A moment bootstrap for the ionic Hubbard model on the honeycomb lattice at n = 1

Spin-½ electrons move on an infinite two-dimensional lattice with sites A and B in each cell. Each cell's bonds, with the far end's cell offset in brackets, are A–B, B–A(1,0), B–A(0,1). Each site has three bonds.

  H = −Σ_bonds t T_ij + Σ_sites [(U/2) q_i² + ε q_i],

with T_ij = Σ_σ (c†_iσ c_jσ + h.c.) and q_i = n_i − 1. Here t = 1 and U = 8; ε = 1 on A; ε = −1 on B. There is n = 1 electron per site, and e is the ground-state energy per site. Which families of operators raise the lower bound on e most?

Bounds on e are rounded outwards (lower ones down, upper ones up). Gaps and percentages come from the rounded bounds.

For any operators O_a, the matrix ⟨O_a† O_b⟩ is positive semidefinite. The expectation values (moments) of a ground state averaged over the symmetries of H, particle–hole included, obey this. So the least energy of all symmetric moments that do, and that have the given density, is a lower bound, which a sum of squares certifies. Sites are named by position, so B10 is site B of cell (1,0). The equations of motion
  [c↑(A11), H] = −[c↑(B01) + c↑(B10) + c↑(B11)] + c↑(A11) + 8(n↓(A11) − ½) c↑(A11),
  [c↑(B00), H] = −[c↑(A00) + c↑(B00) + c↑(A01) + c↑(A10)] + 8(n↓(B00) − ½) c↑(B00)
suggest which O to try.

Positive density matrices on single bonds, kept throughout, give e ≥ −1.6458. At that optimum the amplitudes g = ⟨c†_i↑ c_j↑⟩ around site A have Σg² = 3 × 0.4186² ≈ 0.526, above Pauli's limit ⟨n↑⟩(1 − ⟨n↑⟩) = 0.459 × 0.541 ≈ 0.248. Operators are taken from windows: those of radius 0 to 3, counted in bonds, around the sites A00 B00 A01 hold 3, 8, 17 and 28 sites. Taking as O every c_i and c†_i in the largest window gives −1.3020. That optimum has Σg² = 3 × 0.2646² ≈ 0.210. The site is empty, spin up, spin down or doubly occupied with probabilities 0.057, 0.460, 0.460 and 0.023, for which Cauchy–Schwarz allows 0.460(√0.057 + √0.023)² ≈ 0.070, so no state has these moments. Adding b_iσ = (2n_i,−σ − 1)c_iσ gives −0.6333. With windows of radius 0, 1, 2 and 3 this bound is −0.9482, −0.6402, −0.6341 and −0.6333.

Upper bounds come from trial states. Uncorrelated sites, filled at random so as to minimize just the on-site terms, have energy 0. A Hartree–Fock state (local spins up to 0.45, hardly any net spin) gives e ≤ −0.3817. Separate strips holding 11/12 of the bonds, in matrix-product states of bond dimension 120, give e ≤ −0.4156. A gap is the distance from a lower bound to −0.4156, relative to the energy 0.4156 gained over the uncorrelated sites.

Each round now tries every remaining family and keeps the best. One-site operators fill the window of radius 3, and the others that of radius 2, which has 19 bonds. Here a pair i, j is a bond; a triple i, j, k is any three connected sites; l is two bonds from i; S is the spin. Adjoints and all spin components are included. The 4-site ρ is the density matrix of the sites A00 B00 A01 A10. A ground state also has ⟨[H, O]⟩ = 0, which is tried for number-conserving O of low degree whose equation needs no new moments. Trials above a size limit were skipped. Each entry is the rise of the rounded lower bound, in percent of the distance 0.2177 from −0.6333 to the upper bound, and 0 stands for anything under 0.05.
family | new moments at first | round 1 | round 2 | round 3 | round 4 | round 5 | round 6
{n_i, n_i², S_i, c†_i c_j} | 184 | 0 | 0 | 0.1 | 0.2 | 0 | 0
{c_i c_i, c_i c_j} | 64 | 0 | 0 | 0.1 | 0.4 | 0 | 0.2
q_i c_j | 121 | 15.1 | 0.4 | 1.7 | 2.0 | kept | kept
S_i c_j | 162 | 45.9 | kept | kept | kept | kept | kept
c†_i c_j c_j | 121 | 2.4 | 0.3 | 2.2 | kept | kept | kept
S_i S_j | 41 | 0 | 0 | 0 | 0 | 0 | 0
q_i b_j | 121 | 9.1 | 0.2 | 0.4 | 1.0 | 0.5 | 0.5
c†_i c_j c_k | 1523 | 7.9 | not tried | not tried | not tried | not tried | not tried
q_i q_j c_k | 530 | 0 | 0 | 0.4 | 0.3 | not tried | not tried
c_i c_j c_k | 173 | 0 | 0 | 0 | 0 | 0 | 0
c†_i c_l | 158 | 0 | 0 | 0 | 0 | 0 | 0
c_i c_l | 82 | 0 | 0 | 0 | 0 | 0 | 0
4-site ρ | 195 | 21.2 | 1.8 | kept | kept | kept | kept
⟨[H, O]⟩ = 0 | 0 | 0 | 0 | 0.1 | 0.1 | 0.6 | kept
Once 4-site ρ is in, the gain from c†_i c_j c_j grows from 0.3% to 2.2%. Once 4-site ρ is in, the gain from q_i c_j grows from 0.4% to 1.7%. Most of what 4-site ρ offered in round 1 is also supplied by S_i c_j. Most of what q_i c_j offered in round 1 is also supplied by S_i c_j.

In the ladder each row adds to those above it. The last columns are some uncertified means at one optimum. Sums and limits use their unrounded values.
added | moments | largest matrix | seconds for this solve alone | lower bound | gap | q_i² on A | q_i on A | q_i² on B | T_ij | S_i·S_j | Σg² | its Cauchy–Schwarz limit
bonds only | 10 | 4 | <0.1 | −1.6458 | 296% | 0.237 | −0.081 | 0.237 | 1.675 | −0.572 | 0.526 | 0.175
c_i | 27 | 28 | <0.1 | −1.3020 | 213% | 0.080 | −0.034 | 0.080 | 1.058 | −0.690 | 0.210 | 0.070
b_i | 65 | 56 | 0.1 | −0.6333 | 52% | 0.119 | −0.051 | 0.119 | 0.706 | −0.499 | 0.093 | 0.100
S_i c_j | 227 | 94 | 0.5 | −0.5334 | 28% | 0.125 | −0.050 | 0.125 | 0.655 | −0.320 | 0.080 | 0.105
4-site ρ | 414 | 94 | 1 | −0.5294 | 27% | 0.125 | −0.050 | 0.125 | 0.654 | −0.312 | 0.080 | 0.105
c†_i c_j c_j | 591 | 132 | 2 | −0.5247 | 26% | 0.124 | −0.049 | 0.124 | 0.649 | −0.319 | 0.079 | 0.105
q_i c_j | 832 | 170 | 5 | −0.5203 | 25% | 0.124 | −0.048 | 0.124 | 0.645 | −0.325 | 0.078 | 0.104
⟨[H, O]⟩ = 0 | 832 | 170 | 5 | −0.5191 | 25% | 0.126 | −0.049 | 0.126 | 0.650 | −0.324 | 0.079 | 0.106
q_i b_j | 1137 | 208 | 10 | −0.5181 | 25% | 0.126 | −0.050 | 0.126 | 0.649 | −0.324 | 0.079 | 0.106
A spin with three neighbours has Σ_j S_i·S_j ≥ −1.25. In the row 'b_i', site A holds a spin with probability 0.881, which allows −1.101, yet the sum is −1.497. The later rows respect this to 0.01 at that site.

From the bound −0.5181 after round 6, leaving out c_i costs 0.0621; b_i costs 0.0408; S_i c_j costs 0.0267; c†_i c_j c_j costs 0.0057; 4-site ρ costs 0.0055; q_i c_j costs 0.0041; ⟨[H, O]⟩ = 0 costs 0.0011; q_i b_j costs 0.0010.

The gap 0.1025 of the best bound splits among the terms of H by the difference of their uncertified means:
term | coefficient per site | mean in the bound | in the best trial state | part of the gap
q_i² on A | 2 | 0.12634 | 0.09847 | −0.0557
q_i on A | 0.5 | −0.04967 | −0.03928 | 0.0052
q_i² on B | 2 | 0.12634 | 0.09847 | −0.0557
q_i on B | −0.5 | 0.04967 | 0.03928 | 0.0052
T_ij | −1.5 | 0.64915 | 0.51349 | 0.2035

Result: −0.5181 ≤ e ≤ −0.4156, a gap of 25%. The best mean-field energy found, −0.3817, is too high by 0.0339 to 0.1364.